Slowest relaxation of a stirred mixture of 4 species

N particles react by
2A ⇌ A + D, k = 3 forward, 1 back
A + B ⇌ 2C, k = 9 forward, 1 back
A + C ⇌ 2C, k = 3 forward, 1 back
A + D ⇌ B + C, k = 1 forward, 1 back
A + D ⇌ 2D, k = 3 forward, 1 back
2B ⇌ B + C, k = 3 forward, 1 back
2B ⇌ 2C, k = 9 forward, 1 back
at rates k·nn′/N, or k·n(n − 1)/N for like reactants. Bound the master equation's least nonzero decay rate Δ, over all compositions, as N → ∞.

All bounds are rounded outwards (lower ones down, upper ones up). The percentage width comes from the printed bounds.

Write dp/dt = −Hp/N. Detailed balance holds at A:B:C:D = 1:1:3:3, so H is similar to a sum of positive terms hᵢⱼ, one for each pair of particles. Two particles: H = [[6,0,0,−1,0,0,0,0], [0,9,0,0,0,0,−2,0], [0,0,3,0,0,0,−2,0], [−6,0,0,5,0,−1,0,−2], [0,0,0,0,24,−1,−2,0], [0,0,0,−1,−6,2,0,0], [0,−9,−3,0,−18,0,6,0], [0,0,0,−3,0,0,0,2]] on AA,AB,AC,AD,BB,BC,CC,DD; and H = 0 on any other pair. So a pair term has norm at most 26.159.

Upper bounds. The fractions obey a′ = −3a² − 9ab − 3ac − 3ad + bc + 2c² + d², b′ = −9ab + ad − 21b² + 3c², c′ = 18ab + 3ac + ad + 21b² − 2bc − 5c², d′ = 3a² + ad + bc − d². Near an equilibrium, linear observables are eigenfunctions up to an error of order 1/√N, so each nonzero eigenvalue x of the linearized dynamics is at least Δ. Its matrix is minus the Jacobian. For example, by composition A:B:C:D,
1:1:3:3 has [[33,6,−10,−3], [6,51,−18,−1], [−30,−54,29,−1], [−9,−3,−1,5]]/8, x(64x³ − 944x² + 3345x − 2289) = 0, so Δ ≤ 0.8981.

Lower bounds. H² sums products of pair terms that coincide (≥ 0), share one particle (T) or are disjoint (R ≥ 0). If T + tR ≥ κH for n particles and some fixed t, averaging over the n-subsets of N particles gives T + tR(n − 3)/(N − 3) ≥ κH(N − 2)/(n − 2). For large N the left side is at most H², so Δ ≥ κ/(n − 2).

Lower bounds on Δ as n grows. Knabe's version uses only the n-particle gap ε and the pair term's norm, and the other columns are κ/(n − 2):
n | largest matrix | gap ε of H ≥ | Knabe (ε − 26.159)/(n − 2) | t = 0 | t = 1 | t = 100 | seconds
3 | 20 | 0.5217 | none | fails (≈ −5.8) | fails (≈ −5.8) | fails (≈ −5.8) | 0.02
4 | 35 | 1.429 | none | fails (≈ −2.3) | fails (≈ −1.6) | 0.558 | 0.03
5 | 56 | 2.708 | none | fails (≈ −1.2) | fails (≈ −0.19) | 0.871 | 0.03
7 | 120 | 4.967 | none | fails (≈ −0.25) | 0.433 | 0.886 | 0.08
10 | 286 | 7.696 | none | 0.130 | 0.626 | 0.8917 | 0.5

So 0.8917 ≤ Δ ≤ 0.8981, a width of 0.71% of the upper bound. A worst state (uncertified) at n = 10, t = 100 has mean composition 11:12:37:40%, against 12.5:12.5:37.5:37.5% for the best equilibrium above.